A particle in a wavy disc with the harmonics 1, 3 and 6

A hard wall follows (1.5ρ cos t, ρ sin t), with ρ = 1 + 0.3 cos t − 0.05 cos 3t + 0.02 cos 6t. Bound the lowest eigenvalue λ of the continuum −∇² inside.

Bounds, including those on the sums u and v, are rounded outwards (lower ones down, upper ones up). Percentages come from the printed bounds.

The area is 1.569675π, so Faber–Krahn gives λ ≥ 3.684. In polar coordinates, these two sums solve −∇²ψ = k²ψ exactly, for k = 1.95 and 1.99:

u = J₀(1.95r) + 0.72 J₁(1.95r) cos θ + 0.76 J₂(1.95r) cos 2θ − 0.04 J₃(1.95r) cos 3θ − 0.02 J₄(1.95r) cos 4θ + 0.03 J₅(1.95r) cos 5θ + 1.9 J₆(1.95r) cos 6θ
v = J₀(1.99r) + 0.8 J₁(1.99r) cos θ + 0.74 J₂(1.99r) cos 2θ + 0.07 J₃(1.99r) cos 3θ − 0.16 J₄(1.99r) cos 4θ + 0.3 J₅(1.99r) cos 5θ + 1.5 J₆(1.99r) cos 6θ

Along the part of the wall that symmetry doesn't repeat, with each term rounded to four decimals and left out if that gives zero:

t | r, θ | u on the wall | v on the wall
0° | 1.905, 0.0° | −0.4000 + 0.0344 + 0.3235 − 0.0164 − 0.0048 + 0.0030 + 0.0651 = 0.0048 | −0.4024 + 0.0132 + 0.3042 + 0.0292 − 0.0399 + 0.0327 + 0.0568 = −0.0062
15° | 1.846, 10.1° | −0.3918 + 0.0676 + 0.3171 − 0.0138 − 0.0033 + 0.0017 + 0.0272 = 0.0047 | −0.3977 + 0.0508 + 0.3005 + 0.0246 − 0.0281 + 0.0184 + 0.0238 = −0.0077
30° | 1.726, 21.1° | −0.3578 + 0.1302 + 0.2667 − 0.0067 − 0.0004 − 0.0005 − 0.0234 = 0.0081 | −0.3702 + 0.1231 + 0.2560 + 0.0120 − 0.0031 − 0.0059 − 0.0205 = −0.0086
45° | 1.590, 33.7° | −0.2924 + 0.1800 + 0.1421 + 0.0025 + 0.0021 − 0.0015 − 0.0239 = 0.0089 | −0.3107 + 0.1834 + 0.1380 − 0.0045 + 0.0174 − 0.0158 − 0.0210 = −0.0132
60° | 1.398, 49.1° | −0.1536 + 0.2044 − 0.0512 + 0.0087 + 0.0019 − 0.0004 + 0.0054 = 0.0152 | −0.1774 + 0.2178 − 0.0504 − 0.0159 + 0.0160 − 0.0039 + 0.0047 = −0.0091
75° | 1.159, 68.1° | 0.0776 + 0.1468 − 0.2230 + 0.0063 + 0.0003 + 0.0030 = 0.0110 | 0.0524 + 0.1608 − 0.2216 − 0.0115 − 0.0004 + 0.0038 + 0.0027 = −0.0138
90° | 0.980, 90.0° | 0.2754 − 0.2527 − 0.0006 − 0.0018 = 0.0203 | 0.2527 − 0.2527 − 0.0050 − 0.0016 = −0.0066
105° | 0.923, 111.9° | 0.3396 − 0.1561 − 0.1680 − 0.0036 − 0.0001 + 0.0008 = 0.0126 | 0.3181 − 0.1736 − 0.1683 + 0.0066 − 0.0002 − 0.0013 + 0.0007 = −0.0180
120° | 0.939, 130.9° | 0.3214 − 0.2743 − 0.0341 − 0.0035 + 0.0005 + 0.0001 + 0.0006 = 0.0107 | 0.2996 − 0.3047 − 0.0341 + 0.0064 + 0.0041 + 0.0006 + 0.0005 = −0.0276
135° | 0.959, 146.3° | 0.2989 − 0.3485 + 0.0944 − 0.0008 + 0.0004 + 0.0002 − 0.0014 = 0.0432 | 0.2766 − 0.3867 + 0.0945 + 0.0015 + 0.0032 + 0.0017 − 0.0013 = −0.0105
150° | 1.002, 158.9° | 0.2500 − 0.3892 + 0.1932 + 0.0022 − 0.0001 − 0.0012 = 0.0549 | 0.2268 − 0.4308 + 0.1931 − 0.0041 − 0.0005 + 0.0005 − 0.0011 = −0.0161
165° | 1.097, 169.9° | 0.1440 − 0.3996 + 0.2730 + 0.0052 − 0.0007 − 0.0002 + 0.0016 = 0.0233 | 0.1194 − 0.4396 + 0.2720 − 0.0096 − 0.0056 − 0.0020 + 0.0015 = −0.0639
180° | 1.155, 180.0° | 0.0815 − 0.3946 + 0.3079 + 0.0069 − 0.0010 − 0.0004 + 0.0045 = 0.0048 | 0.0564 − 0.4321 + 0.3061 − 0.0126 − 0.0089 − 0.0040 + 0.0040 = −0.0911

A fine grid with a bound on the second derivative proves u ≥ 0.0042 and v ≤ −0.0061 on the whole wall. As v(0) = 1, a nodal domain of v lies inside, so λ ≤ 1.99² = 3.9601. If u were negative somewhere inside, that nodal domain would have the level 1.95², and so by Faber–Krahn an area of at least 1.520π. For r ≤ 0.25, |Jₘ(x)| ≤ (x/2)ᵐ/m! gives u ≥ J₀(0.4875) − 0.199 > 0. The remaining area 1.507175π is too small. So u is positive, and by Barta λ ≥ 1.95² = 3.8025. Linear programs for the coefficients, which must leave a margin for the gaps in the grid, give:

highest order | lower | upper | gap/upper | time
0 | 1.59 | none found | – | 0.1 s
1 | 2.33 | 6.03 | 61% | 0.3 s
2 | 3.74 | 4.00 | 6.5% | 0.3 s
4 | 3.77 | 3.99 | 5.5% | 0.5 s
7 | 3.846 | 3.922 | 1.9% | 0.8 s
11 | 3.878 | 3.893 | 0.39% | 1.1 s
17 | 3.880 | 3.892 | 0.31% | 1.9 s

The best lower bound, 3.880, beats Faber–Krahn by 5.3%.